Intermediate Hamiltonians for a spiked oscillator

In the continuum in three dimensions, H = −∇² + V(r) (ħ = 1, mass ½), with V(r) = r² + 0.1/r⁶. Bound the lowest level E with ℓ = 0 and with ℓ = 1, by splitting off a solvable harmonic Hamiltonian H₀ and projecting the rest on N functions. Errors, in brackets, are relative to the kinetic energy.

Bounds are rounded outwards (lower ones down, upper ones up). Errors come from the printed numbers.

Write H = H₀ + W with W > 0. By Cauchy–Schwarz, W ≥ Σ|i⟩(B⁻¹)ᵢⱼ⟨j| for any N functions, where Bᵢⱼ = ⟨i|1/W|j⟩. Bazley takes H₀'s lowest eigenstates, so the levels are bounded below by those of an N×N matrix, but capped at the first level of H₀ that is left out. Ritz's upper bound uses ⟨i|W|j⟩ in place of B⁻¹. Integrals and eigenvalues are enclosed in interval arithmetic, and errors are measured from the middle of a validated node count's interval. The tables give that matrix's lowest eigenvalue, the cap, and the resulting bounds.

For ℓ = 0, 3.915 < E < 3.916, with a kinetic energy near 1.48, and the next level is between 8.274 and 8.275, with a kinetic energy near 3.52. The base potential r² leaves W = 0.1/r⁶. H₀'s levels begin 3, 7 and 11, and its first two reduced radial functions are r e^(−r²/2) and (1 − 2r²/3)r e^(−r²/2). In the first, ⟨1/W⟩ = 525/4 = 131.25, whose inverse 0.00761905 replaces a ⟨W⟩ that diverges. For N = 2, with normalized functions, B ≈ [[131.2500, −321.4955], [−321.4955, 1181.250]] and B⁻¹ ≈ [[0.0228571, 0.00622092], [0.00622092, 0.00253968]].
N | matrix's lowest | cap | lower | Ritz | lower, next level
1 | 3.008 | 7 | 3.00 (62%) | infinite | 7.00 (36%)
2 | 3.023 | 11 | 3.02 (61%) | not tried | 7.00 (36%)
3 | 3.045 | 15 | 3.04 (59%) | not tried | 7.01 (36%)
4 | 3.073 | 19 | 3.07 (57%) | not tried | 7.02 (36%)
6 | 3.144 | 27 | 3.14 (52%) | not tried | 7.08 (34%)

Lowering the base to r² − 6 makes W more nearly constant, but lowers the caps. In its lowest state, ⟨1/W⟩ ≈ 0.148418, whose inverse 6.73773 replaces a ⟨W⟩ that diverges. For N = 2, with normalized functions, B ≈ [[0.148418, −0.0182611], [−0.0182611, 0.147580]] and B⁻¹ ≈ [[6.84189, 0.846595], [0.846595, 6.88074]].
N | matrix's lowest | cap | lower | Ritz | lower, next level
1 | 3.738 | 1 | 1.00 (197%) | infinite | 1.00 (207%)
2 | 3.672 | 5 | 3.67 (17%) | not tried | 5.00 (93%)
3 | 3.683 | 9 | 3.68 (16%) | not tried | 7.92 (10%)
4 | 3.707 | 13 | 3.70 (15%) | not tried | 7.93 (9.8%)
6 | 3.758 | 21 | 3.75 (11%) | not tried | 8.00 (7.8%)
The cap sets the lower bound on E at N = 1.
The lowered base gives the better lower bound on E at N = 2, 3, 4 and 6.

For ℓ = 1, 5.1840 < E < 5.1841, with a kinetic energy near 2.38, and the next level is between 9.342 and 9.343, with a kinetic energy near 4.33. With the base r², H₀'s levels begin 5, 9 and 13, and its first two reduced radial functions are r²e^(−r²/2) and (1 − 2r²/5)r²e^(−r²/2). In the first, ⟨1/W⟩ = 1575/4 = 393.75, whose inverse 0.00253968 replaces a ⟨W⟩ that diverges. For N = 2, with normalized functions, B ≈ [[393.750, −747.088], [−747.088, 2283.75]] and B⁻¹ ≈ [[0.00669552, 0.00219032], [0.00219032, 0.00115440]].
N | matrix's lowest | cap | lower | Ritz | lower, next level
1 | 5.003 | 9 | 5.00 (7.7%) | infinite | 9.00 (7.9%)
2 | 5.007 | 13 | 5.00 (7.7%) | not tried | 9.00 (7.9%)
3 | 5.012 | 17 | 5.01 (7.3%) | not tried | 9.00 (7.9%)
4 | 5.017 | 21 | 5.01 (7.3%) | not tried | 9.00 (7.9%)
6 | 5.0295 | 29 | 5.02 (6.9%) | not tried | 9.02 (7.4%)

Lowering the base to r² − 6 makes W more nearly constant, but lowers the caps. In its lowest state, ⟨1/W⟩ ≈ 0.163328, whose inverse 6.12265 replaces a ⟨W⟩ that diverges. For N = 2, with normalized functions, B ≈ [[0.163328, −0.00418517], [−0.00418517, 0.161119]] and B⁻¹ ≈ [[6.12673, 0.159146], [0.159146, 6.21073]].
N | matrix's lowest | cap | lower | Ritz | lower, next level
1 | 5.1226 | 3 | 3.00 (92%) | infinite | 3.00 (146%)
2 | 5.1205 | 7 | 5.120 (2.7%) | not tried | 7.00 (54%)
3 | 5.1216 | 11 | 5.121 (2.6%) | not tried | 9.21 (3.1%)
4 | 5.1238 | 15 | 5.123 (2.6%) | not tried | 9.21 (3.1%)
6 | 5.1298 | 23 | 5.129 (2.3%) | not tried | 9.22 (2.8%)
The cap sets the lower bound on E at N = 1.
The lowered base gives the better lower bound on E at N = 2, 3, 4 and 6.